Local-energy lower bounds in the Pᵉ sector of charges −3, −2, +4 with masses 1, 1, 1

Particles 1, 2 and 3 have charges −3, −2, +4 and masses 1, 1, 1, and move in continuous space. With ħ = 1,
H = p₁²/2 + p₂²/2 + p₃²/2 − 12/r₁ − 8/r₂ + 6/r₁₂,
where r₁ and r₂ are measured from particle 3 and p₃ = −p₁ − p₂.
The Pᵉ sector has L = 1 and even parity. It has no s orbitals, so its continuum starts at E∞ = −9, the 2p energy of the pair (1, 3), whose reduced mass is 0.5. Bound the bottom E₁ of its spectrum from below without knowing any higher level, with gaps relative to the binding energy B = E∞ − E₁.

Bounds and the final range are rounded outwards (lower ends down, upper ends up). Gaps come from the printed numbers.

Barta's inequality. Every function of the sector with L_z = 1 is A times a function of r₁, r₂, r₁₂, with wⱼ = xⱼ + iyⱼ and A = w₁z₂ − z₁w₂. Take φ = N exp(−S) with N = A, which needn't be normalizable. Writing ψ = φf gives ⟨H⟩ = ∫ |φ|² Σᵢ|∇ᵢf|²/(2mᵢ) + ⟨Hφ/φ⟩, so E₁ is at least the infimum of the local energy Hφ/φ = V + Σᵢ(ΔᵢS − |∇ᵢS|² + 2∇ᵢS·∇ᵢN/N)/(2mᵢ), as the kinetic energy annihilates N. The poles of the potential V cancel if S's slope in each distance is exactly that pair's reduced mass times its attraction, divided by 1 plus the order of N's zero where that pair meets, here 0.5 × 12/2, 0.5 × 8/2 and −0.5 × 6/2. That gives S₀ = 3r₁ + 2r₂ − 1.5r₁₂ and, with θᵢ the angle at particle i,
Hφ/φ = −15.25 + 4.5 cos θ₁ + 3 cos θ₂ − 6 cos θ₃.
This is least on a straight line, since a stationary triangle would need all three cosines' coefficients to share a strict sign. With particle 1, 2 or 3 in the middle it is −22.75, −19.75 or −1.75, so E₁ ≥ −22.75. Dropping the repulsion and p₃² gives −26, which is worse. From above, 126 Hylleraas terms give E₁ ≤ −9.3927, which sets the scale B ≈ 0.3927.

Cubic corrections. Take S = S₀ + P/(ℓ² + r₁² + r₂²) with ℓ = 1, where the cubic P leaves those slopes unchanged wherever two particles meet. Hφ/φ is concave in P, so the best P solves a convex problem. Its terms were dropped one at a time, always the one least missed on a sample of triangles. The table admits them in the reverse order, and gives the best bound so far:
term added | E₁ ≥ | gap/B
r₁₂² | −22.75 | 34
r₂(r₁² − r₁₂²) | −19.8 | 27
r₁³ | −16.93 | 19
r₂³ | −15.91 | 17
[r₁r₂(r₁ + r₂ − r₁₂) + r₁₂(r₁² + r₂²)/2] | −15.78 | 16
r₁(r₂² − r₁₂²) | −15.49 | 16
r₁₂³ | −12.56 | 8.1
r₁² | −12.22 | 7.2
r₂² | −11.55 | 5.5
r₁₂(r₁² − r₂²) | −11.55 | 5.5
With all the terms, ℓ = 0.6 gives −11.93, ℓ = 3 gives −13.14 and ℓ = 7 gives −16.94.

Certificates. Clearing denominators turns Hφ/φ − E into a polynomial of degree 11, and its Bernstein coefficients are checked to be nonnegative on boxes of size and shape that cover all triangles, however large. With P's coefficients rounded, which can cost a little,
P = 1.1r₁₂² − 0.9r₁³ − 0.59r₂(r₁² − r₁₂²) proves E₁ ≥ −17.08;
P = 1.1r₁₂² − 1.9r₁³ − 1.5r₂³ − 1.3r₁₂³ − 1.7r₁(r₂² − r₁₂²) − 2.2r₂(r₁² − r₁₂²) + 2.3[r₁r₂(r₁ + r₂ − r₁₂) + r₁₂(r₁² + r₂²)/2] proves E₁ ≥ −12.74;
P = 1.67r₁² + 1.31r₂² + 0.671r₁₂² − 1.93r₁³ − 1.34r₂³ − 0.809r₁₂³ − 1.35r₁(r₂² − r₁₂²) − 1.58r₂(r₁² − r₁₂²) + 1.62[r₁r₂(r₁ + r₂ − r₁₂) + r₁₂(r₁² + r₂²)/2] proves E₁ ≥ −11.55. On a few triangles, the local energy of S₀ compares as follows with that for the last P, whose three parts use the unrounded slopes:
r₁, r₂, r₁₂ | Hφ/φ for S₀ | S's three slopes | V | terms linear in S | quadratic term | Hφ/φ
0.3, 0.6, 0.6 | −13.0 | 3.28, 2.23, −0.377 | −43.33 | 54.95 | −16.68 | −5.06
0.3, 0.6, 0.9 | −1.8 | 3.45, 2.53, −0.293 | −46.67 | 61.45 | −7.92 | 6.86
0.6, 0.3, 0.3 | −19.8 | 2.89, 2.24, −0.791 | −26.7 | 37.8 | −19.9 | −8.8
0.6, 0.9, 1.2 | −8.0 | 2.87, 1.79, 0.134 | −23.889 | 24.334 | −10.669 | −10.224
0.6, 3, 3 | −12.5 | 3.00, 0.438, 0.445 | −20.67 | 20.59 | −9.86 | −9.94
0.9, 1.2, 1.5 | −10.2 | 2.35, 1.38, 0.333 | −16.0000 | 13.0453 | −8.3728 | −11.3275
1.5, 0.6, 1.2 | −15.9 | 1.33, 2.13, 0.136 | −16.333 | 17.359 | −8.243 | −7.217
1.8, 2.4, 3 | −10.2 | 1.85, 0.960, 0.481 | −8.0 | 4.8 | −5.5 | −8.7

What holds the cubic bound down at ℓ = 1. The dual optimum (uncertified) is a distribution over the triangles where Hφ/φ is least. Each row merges nearby triangles and shows the heaviest:
weight | r₁, r₂, r₁₂
64% | 0.82, 1.27, 1.63
17% | infinitely large, as 1.00 : 1.00 : ≈ 0 (flat)
9% | 0.548, 0.548, ≈ 0 (flat)
5% | ≈ 0, 1.35, 1.35 (flat)
3% | infinitely large, as ≈ 0 : 1.00 : 1.00 (flat)
2% | 0.954, ≈ 0, 0.954 (flat)
< 1% | all others

Higher degrees. Take S = S₀ + P/(ℓ² + r₁² + r₂²)ⁿ, with P of degree 2n + 1 and ℓ from a coarse scan:
n | coefficients | ℓ | E₁ ≥ | gap/B | seconds
1 | 10 | 1 | −11.55 | 5.5 | 0.8
2 | 40 | 1 | −9.558 | 0.42 | 6
3 | 98 | 1 | −9.4079 | 0.039 | 60
So −9.4079 ≤ E₁ ≤ −9.3927. The binding energy lies between 0.3927 and 0.4079.